Is there a complete gap above band 2 of a tetragonal lattice with space group P4/nmm?

An atom in the infinite continuum has H = −∇² + V with

V = −1.5 cos z − (sin x sin z + sin y sin z).

The coordinates are the phases bᵢ·r of the cell's reciprocal basis, so ∇² = ∂x² + ∂y² + 1.5∂z², with energies in units of ħ²b₁²/2m. Reciprocal vectors G = (h, j, l) have integer entries, and |G|² = h² + j² + 1.5l². Bound Δ = min E₃(k) − max E₂(k), over the whole Brillouin zone of the primitive cell.

Bounds are rounded outwards (lower ones down, upper ones up), and squared distances are rounded up. Percentages and bounds on Δ come from the printed numbers, unless marked “before rounding” or “by slope”.

Term by term V ≥ −(1.5×1 + 1×2) = −3.5, and subdividing the cell proves V ≥ v = −2.51.

Symmetry and time reversal leave 1/16 of the zone, a polyhedron with corners Γ = (0, 0, 0), X = (1/2, 0, 0), Z = (0, 0, 1/2), M = (1/2, 1/2, 0), R = (1/2, 0, 1/2) and A = (1/2, 1/2, 1/2), where |k|² ≤ 7/8. Plane waves up to a cutoff give upper bounds. On the rest H(k) ≥ d(G) = (|G| − |k|max)² − 2.51. If every d exceeds 0.5, subtracting Σ V|G⟩⟨G|V/(d − 0.5) over them (Schur) gives a lower matrix, whose levels below 0.5 are lower bounds at every k. Where a coarse search puts the edges, the two matrices give:

G² up to | waves | least d | E₂ at Γ | E₃ at M
4 | 31 | (√5 − 0.935)² − 2.51 ≈ −0.8 | ≤ 0.0508, no lower bound | ≤ −0.0736, no lower bound
7 | 73 | (√8 − 0.935)² − 2.51 ≈ 1.1 | [−0.2904, −0.0071] | [−0.2590, −0.1126]
11.5 | 153 | (√13 − 0.935)² − 2.51 ≈ 4.6 | [−0.0235, −0.0215] | [−0.12055, −0.12003]
18.5 | 291 | (√19 − 0.935)² − 2.51 ≈ 9.2 | [−0.0222386, −0.0222322] | [−0.1202120, −0.1202046]

With 291 waves, the symmetry points and corners show that Δ ≤ −0.1202 + 0.0223 = −0.0979:

k | levels for V = 0 | lower bands, roughly | E₂ | E₃
Γ | 0, 1 (×4) | −0.713 | [−0.0223, −0.0222] | [0.3425, 0.3426]
X | 1/4 (×2), 5/4 (×4) | −0.479 | [−0.4793, −0.4792] | [0.4249, 0.4250]
Z | 3/8 (×2), 11/8 (×8) | −0.670 | [−0.0391, −0.0389] | [0.3877, 0.3878]
M | 1/2 (×4) | −0.324 | [−0.3237, −0.3236] | [−0.1203, −0.1202]
R | 5/8 (×4) | −0.441 | [−0.4412, −0.4411] | [0.4205, 0.4206]
A | 7/8 (×8) | −0.293 | [−0.2936, −0.2934] | [−0.0738, −0.0736]

In between, use that H(k) − |k|² is affine in k. Cut the domain into eight cells and freeze the two lowest states of each centre. Their top Ritz value is at least E₂ and convex in k, so the corners prove E₂ ≤ 0.1620:

corners (worst 6 cells) | top Ritz value there
(1/4, 0, 1/4), Z, R, (1/4, 1/4, 1/4) | −0.1678, 0.1620, −0.3372, −0.1279
(1/4, 1/4, 1/4), Z, R, A | −0.1151, 0.1609, −0.3520, −0.1882
Γ, X, (1/4, 0, 1/4), (1/4, 1/4, 1/4) | 0.1574, −0.3966, −0.1730, −0.1314
Γ, X, M, (1/4, 1/4, 1/4) | 0.1569, −0.4024, −0.2311, −0.1230
Γ, Z, (1/4, 0, 1/4), (1/4, 1/4, 1/4) | 0.1369, 0.1377, −0.1354, −0.1480
(1/4, 1/4, 1/4), X, M, A | −0.1554, −0.3658, −0.2143, −0.0650

For E₃, cut the domain afresh, and in each cell add to the lower matrix a large multiple of the projector on the centre's two lowest states. That has rank two, so the least eigenvalue μ is still at most E₃. For any point c, μ − |k − c|² is concave in k, so its least value at the corners bounds the whole cell. With rounded entries this gives E₃ ≥ −0.2090:

corners (worst 6 cells) | μ there | c | squared distance to c | least difference
Γ, X, M, (1/4, 1/4, 1/4) | 0.1856, 0.3766, −0.2018, −0.0122 | (0.44, 0.44, 0) | 0.3872, 0.1972, 0.0072, 0.1660 | −0.2090
(1/4, 1/4, 1/4), X, M, (1/2, 1/4, 1/4) | −0.0333, 0.4112, −0.1894, 0.1094 | (0.46, 0.46, 0.04) | 0.1544, 0.2156, 0.0056, 0.1119 | −0.1950
(1/4, 1/4, 1/4), (1/2, 1/4, 1/4), M, (1/2, 1/2, 1/4) | 0.0100, 0.0626, −0.1715, −0.1511 | (0.5, 0.5, 0.1) | 0.1588, 0.0963, 0.0150, 0.0338 | −0.1865
(1/4, 1/4, 1/4), Z, R, A | −0.0070, 0.2165, 0.3621, −0.1604 | (0.44, 0.44, 0.49) | 0.1586, 0.3874, 0.1974, 0.0074 | −0.1709
(1/4, 1/4, 1/4), X, R, A | −0.0420, 0.3964, 0.3953, −0.1524 | (0.44, 0.44, 0.44) | 0.1264, 0.4876, 0.2026, 0.0126 | −0.1684
(1/4, 1/4, 1/4), (1/2, 1/4, 1/4), (1/2, 1/2, 1/4), A | 0.0110, 0.0598, −0.1497, −0.1275 | (0.5, 0.5, 0.35) | 0.1400, 0.0775, 0.0150, 0.0338 | −0.1647

Conversely, E₂ ≥ −0.0222386 at Γ and E₃ ≤ −0.1202046 at M, so Δ ≤ −0.0979660. The slack is the distance to that, as a share of its size. Now bisect the worst cell repeatedly, each half keeping its parent's bound if that is better. Here the corner values and distances aren't rounded. For comparison, the last column uses only that √(E + 2.51) has slope at most 1 in k, with at least as many cells.

cells | max E₂ ≤ | min E₃ ≥ | Δ ≥ | slack | time | Δ ≥, by slope
3 + 3 | 0.3281 | −0.2782 | −0.6063 | 519% | 0.2 s | −3.1445
8 + 8 | 0.1620 | −0.2082 | −0.3702 | 278% | 0.7 s | −2.1366
40 + 40 | 0.0179 | −0.1434 | −0.1613 | 65% | 3.8 s | −1.1950
200 + 200 | −0.02186 | −0.12051 | −0.09865 | 0.70% | 17 s | −0.6120
800 + 200 | −0.02223 | −0.12051 | −0.09828 | 0.32% | 29 s | −0.3373

So −0.09828 ≤ Δ ≤ −0.0979660, and the bands overlap. Before rounding, the cutoff's uncertainty in the two levels behind the upper bound makes up 4.5% of this interval. Discarding the cells whose bounds rule them out puts the maximum within 0.14 of Γ and the minimum within 0.12 of M, up to symmetry, so the overlap is indirect.

The same proof at other depths gives:

V scaled by | max E₂ | min E₃ | Δ
0.5 | [0.6403, 0.6407] | [0.3123, 0.3135] | [−0.3284, −0.3268]
1 | [−0.0222386, −0.02223] | [−0.12051, −0.1202046] | [−0.09828, −0.0979660]
1.5 | [−0.7857, −0.7846] | [−0.6640, −0.6636] | [0.1206, 0.1221]
2 | [−1.6047, −1.6028] | [−1.2645, −1.2639] | [0.3383, 0.3408]

The gap opens between 1 and 1.5 times this depth.